Keeping one direction of a positive remainder for a sextic potential in two dimensions

(a) A particle in two dimensions has H = −∇² + V with V = r⁶ (ħ²/2m = 1). E₀ is its lowest energy with angular momentum ℓ = 1. Compare V with a solvable potential, then improve that bound by the Cauchy–Schwarz inequality.
(b) As in (a), with ℓ = 2.

Bounds are rounded outwards (lower ones down, upper ones up). Percentages come from the rounded numbers as printed.

(a) Writing ψ = re^(iθ)f(r) makes f a radial function in 4 dimensions, with ∇²f = f″ + 3f′/r and weight r³.

With the harmonic potential V₀ = 9r², H₀ has levels eₙ = 3(4n + 4). It has φ = e^(−3r²/2) at energy e₀ = 12 and a gap Δ = 12 above it. The remainder P = V − V₀ + 21/2 is nonnegative,
  V − V₀ + 21/2 = r⁶ − 9r² + 21/2 = (r² − 5/3)²(r² + 7/3) + (r² − 2)² + 1/54 ≥ 0
and dropping it gives E₀ ≥ 12 − 21/2 = 3/2.

Keep instead P ≥ |Pφ⟩⟨Pφ|/⟨P⟩ and H₀ ≥ e₀ + Δ(1 − |φ⟩⟨φ|). Their sum exceeds e₀ by at least the lower eigenvalue δ of a 2 × 2 matrix on the span of φ and Pφ, with trace Δ + ⟨P²⟩/⟨P⟩ and determinant Δ⟨P⟩. Averaging over the normalized φ², ⟨rⁿ⁺²⟩/⟨rⁿ⟩ = (n + 4)/6, so ⟨r²⟩ = 2/3, ⟨r⁴⟩ = 2/3, ⟨r⁶⟩ = 8/9, ⟨r⁸⟩ = 40/27 and ⟨r¹²⟩ = 560/81. Then
  ⟨P⟩ = ⟨r⁶ − 9r² + 21/2⟩ = 8/9 − 6 + 21/2 = 97/18
  ⟨P²⟩ = ⟨r¹² − 18r⁸ + 21r⁶ + 81r⁴ − 189r² + 441/4⟩ = 560/81 − 80/3 + 56/3 + 54 − 126 + 441/4 = 12041/324
  trace = 12 + (12041/324)/(97/18) = 32993/1746 and determinant = 194/3
so E₀ ≥ 3/2 + δ = 3/2 + 32993/3492 − √((32993/3492)² − 194/3) > 5.98. From above, φ itself gives E₀ ≤ 3/2 + 97/18 = 62/9 < 6.89.

Take f = (1 + 3r²)φ with φ = e^(−2r²), so that f′/φ = 2r − 12r³. Averaging over the normalized φ², ⟨rⁿ⁺²⟩/⟨rⁿ⟩ = (n + 4)/8, so ⟨r²⟩ = 1/2, ⟨r⁴⟩ = 3/8, ⟨r⁶⟩ = 3/8, ⟨r⁸⟩ = 15/32 and ⟨r¹⁰⟩ = 45/64. Then
  norm = ⟨9r⁴ + 6r² + 1⟩ = 27/8 + 3 + 1 = 59/8
  kinetic = ⟨144r⁶ − 48r⁴ + 4r²⟩ = 54 − 18 + 2 = 38
  potential = ⟨9r¹⁰ + 6r⁸ + r⁶⟩ = 405/64 + 45/16 + 3/8 = 609/64
and E₀ ≤ (38 + 609/64)/(59/8) = 3041/472 < 6.45.

So 5.98 ≤ E₀ ≤ 6.45, a gap of 7.5% of the height above the bottom of the well. Numerically (uncertified) E₀ ≈ 6.298. On the same scale the lower bounds 1.50 and 5.98 miss it by 76% and 5.0%, and the upper bounds 6.89 and 6.45 by 9.4% and 2.4%. The projection recovers 93% of what dropping P lost.

(b) Writing ψ = r²e^(2iθ)f(r) makes f a radial function in 6 dimensions, with ∇²f = f″ + 5f′/r and weight r⁵.

With the harmonic potential V₀ = 9r², H₀ has levels eₙ = 3(4n + 6). It has φ = e^(−3r²/2) at energy e₀ = 18 and a gap Δ = 12 above it. The remainder P = V − V₀ + 21/2 is nonnegative,
  V − V₀ + 21/2 = r⁶ − 9r² + 21/2 = (r² − 5/3)²(r² + 7/3) + (r² − 2)² + 1/54 ≥ 0
and dropping it gives E₀ ≥ 18 − 21/2 = 15/2.

Averaging over the normalized φ², ⟨rⁿ⁺²⟩/⟨rⁿ⟩ = (n + 6)/6, so ⟨r²⟩ = 1, ⟨r⁴⟩ = 4/3, ⟨r⁶⟩ = 20/9, ⟨r⁸⟩ = 40/9 and ⟨r¹²⟩ = 2240/81. Then
  ⟨P⟩ = ⟨r⁶ − 9r² + 21/2⟩ = 20/9 − 9 + 21/2 = 67/18
  ⟨P²⟩ = ⟨r¹² − 18r⁸ + 21r⁶ + 81r⁴ − 189r² + 441/4⟩ = 2240/81 − 80 + 140/3 + 108 − 189 + 441/4 = 7637/324
  trace = 12 + (7637/324)/(67/18) = 22109/1206 and determinant = 134/3
so E₀ ≥ 15/2 + δ = 15/2 + 22109/2412 − √((22109/2412)² − 134/3) > 10.39. From above, φ itself gives E₀ ≤ 15/2 + 67/18 = 101/9 < 11.23.

Take f = (1 + 3r²)φ with φ = e^(−2r²), so that f′/φ = 2r − 12r³. Averaging over the normalized φ², ⟨rⁿ⁺²⟩/⟨rⁿ⟩ = (n + 6)/8, so ⟨r²⟩ = 3/4, ⟨r⁴⟩ = 3/4, ⟨r⁶⟩ = 15/16, ⟨r⁸⟩ = 45/32 and ⟨r¹⁰⟩ = 315/128. Then
  norm = ⟨9r⁴ + 6r² + 1⟩ = 27/4 + 9/2 + 1 = 49/4
  kinetic = ⟨144r⁶ − 48r⁴ + 4r²⟩ = 135 − 36 + 3 = 102
  potential = ⟨9r¹⁰ + 6r⁸ + r⁶⟩ = 2835/128 + 135/16 + 15/16 = 4035/128
and E₀ ≤ (102 + 4035/128)/(49/4) = 17091/1568 < 10.90.

So 10.39 ≤ E₀ ≤ 10.90, a gap of 4.7% of the height above the bottom of the well. Numerically (uncertified) E₀ ≈ 10.822. On the same scale the lower bounds 7.50 and 10.39 miss it by 31% and 4.0%, and the upper bounds 11.23 and 10.90 by 3.8% and 0.72%. The projection recovers 87% of what dropping P lost.